Ground-state bootstrap of a loop of four Josephson junctions

Superconducting islands 1, 2 and 3 and the ground, 0, are joined by the junctions 1–0, 1–3, 2–0 (area 0.75) and 2–3 (flux phase π). A junction of the default area, 1, has capacitance C and Josephson energy 0.5, in units of e²/2C. H = 4nᵀc⁻¹n + V, where c is the capacitance matrix in units of C, nⱼ = −i ∂/∂φⱼ counts Cooper pairs, with no cut-off, and
  V = −0.5 cos φ₁ − 0.375 cos φ₂ − 0.5 cos(φ₁ − φ₃) + 0.5 cos(φ₂ − φ₃).
Bound the ground energy E₀ on both sides.

Bounds, including derived ones, are rounded outwards (lower ones down, upper ones up). Gaps and growth factors come from the printed numbers.

Here c = [2, 0, −1; 0, 1.75, −1; −1, −1, 2], so the charging energy is (40n₁² + 32n₁n₂ + 56n₁n₃ + 48n₂² + 64n₂n₃ + 56n₃²)/13. The ground state is invariant under (φ₁, φ₂, φ₃) → (−φ₁, −φ₂, −φ₃). For an angle θ, write i[H, θ] = 2κm with [θ, m] = i, and V′ = i[m, V]. The stationarity of m sin tθ is the recursion 2κt⟨m cos tθ m⟩ = ⟨V′ sin tθ⟩ − ½κt³⟨cos tθ⟩. For instance, at t = 1:
  θ = φ₁: κ = 40/13, m = n₁ + 0.4n₂ + 0.7n₃, V′ = 0.5 sin φ₁ + 0.15 sin φ₂ + 0.15 sin(φ₁ − φ₃) + 0.15 sin(φ₂ − φ₃)
    ⟨m cos θ m⟩ = (130 − 800⟨cos φ₁⟩ + 39⟨cos φ₃⟩ − 130⟨cos 2φ₁⟩ − 39⟨cos(φ₁ + φ₂)⟩ + 39⟨cos(φ₁ − φ₂)⟩ − 39⟨cos(2φ₁ − φ₃)⟩ − 39⟨cos(φ₁ + φ₂ − φ₃)⟩ + 39⟨cos(φ₁ − φ₂ + φ₃)⟩)/3200
  θ = φ₁ − φ₃: κ = 40/13, m = 0.3n₁ − 0.4n₂ − 0.7n₃, V′ = 0.15 sin φ₁ − 0.15 sin φ₂ + 0.5 sin(φ₁ − φ₃) − 0.15 sin(φ₂ − φ₃)
    ⟨m cos θ m⟩ = (130 + 39⟨cos φ₃⟩ − 800⟨cos(φ₁ − φ₃)⟩ − 39⟨cos(φ₁ − φ₂)⟩ − 39⟨cos(2φ₁ − φ₃)⟩ + 39⟨cos(φ₁ + φ₂ − φ₃)⟩ − 39⟨cos(φ₁ − φ₂ − φ₃)⟩ − 130⟨cos(2φ₁ − 2φ₃)⟩ + 39⟨cos(φ₁ + φ₂ − 2φ₃)⟩)/3200

For a real periodic F, H is the local energy ε = (H exp F)/exp F plus a positive form in the operators ∂ⱼ − ∂ⱼF. Take
  F = 0.14 cos φ₁ + 0.09 cos φ₂ + 0.14 cos(φ₁ − φ₃) − 0.14 cos(φ₂ − φ₃)
  ∂₁F = −0.14 sin φ₁ − 0.14 sin(φ₁ − φ₃)
  ∂₂F = −0.09 sin φ₂ + 0.14 sin(φ₂ − φ₃)
  ∂₃F = 0.14 sin(φ₁ − φ₃) − 0.14 sin(φ₂ − φ₃)
  ε = (−6852 − 4500 cos φ₁ − 2775 cos φ₂ − 168 cos φ₃ + 1960 cos 2φ₁ + 1008 cos(φ₁ + φ₂) − 4500 cos(φ₁ − φ₃) + 168 cos(φ₁ − φ₂) + 972 cos 2φ₂ + 4500 cos(φ₂ − φ₃) + 1176 cos(2φ₁ − φ₃) + 168 cos(φ₁ + φ₂ − φ₃) − 1176 cos(φ₁ − φ₂ + φ₃) + 1008 cos(φ₁ − φ₂ − φ₃) − 1008 cos(2φ₂ − φ₃) + 1960 cos(2φ₁ − 2φ₃) − 1176 cos(φ₁ + φ₂ − 2φ₃) + 1960 cos(2φ₂ − 2φ₃))/65000
A sum of squares proves ε ≥ −0.26, so E₀ ≥ −0.26.

At level L, an operator O combines products of up to L of V's exponentials, and of up to L − 1 with one nⱼ. Every state has ⟨O†O⟩ ≥ 0, and the ground state is stationary and has ⟨O†[H, O]⟩ ≥ 0 too. The least and greatest ⟨H⟩ that they allow bound E₀, by exactly checked semidefinite duals. The gap is from the lower bound to the best trial energy, relative to the energy gained from V, −E₀ ≈ 0.137.

L | operators | lower, from ⟨O†O⟩ alone | lower | upper | gap | seconds
1 | 12 | −0.248 | −0.160 | none | 0.17 | 0.1
2 | 62 | −0.13793 | −0.137118 | 1.787 | 5.2×10⁻⁴ | 8

Trial states give E₀ ≤ −0.059 (a product state) and E₀ ≤ −0.137047 (all |nⱼ| ≤ 9). The bootstrap's upper bound can't pass about 0.81, the ground energy with n shifted by (0, 0, 0.5), whose commutators are the same. With constraints left out at level 2:

restriction | lower | distance from the best trial energy grows by
no exponential multiplies an nⱼ | −0.1395 | ×35
only multiples of one term's angle | −0.13774 | ×9.8
no product of two exponentials | −0.1387 | ×23
no new operator uses φ₂ | −0.1386 | ×22
no new operator uses φ₂ − φ₃ | −0.1398 | ×39

The constraints bound other means too. The last two columns are uncertified.

mean of | certified at level 2, with ⟨H⟩ ≤ the trial energy | an optimum of ⟨O†O⟩ ≥ 0 at level 1 | product state
cos φ₁ | [0.1534, 0.1557] | 0.26 | 0.16
cos(φ₁ − φ₃) | [0.1534, 0.1557] | 0.26 | 0.0011
cos φ₂ | [0.0935, 0.0952] | 0.15 | 0.100
cos(φ₂ − φ₃) | [−0.1557, −0.1534] | −0.26 | 0.00070
n₁² | [0.02421, 0.02471] | 0.037 | 0.013
n₁n₂ | [−0.00003, 0.00003] | 0 within 10⁻⁴ | 0 within 10⁻⁴
n₃² | [0.02421, 0.02471] | 0.037 | 0 within 10⁻⁴

O = −sin φ₁ + 0.3 sin φ₂ + sin(φ₁ − φ₃) + sin(φ₂ − φ₃) has zero mean, ⟨O[H, O]⟩ ≤ 4.744 and ⟨O²⟩ ≥ 1.581, so E₁ − E₀ ≤ 3.001 (diagonalization gives 2.860). With a flux phase of 0 on junction 2–3 instead, level 2 and a trial state put E₀ in [−0.14310, −0.14289], lower by at least 0.00577. Second-order perturbation theory gives −0.14092, which is provably too low.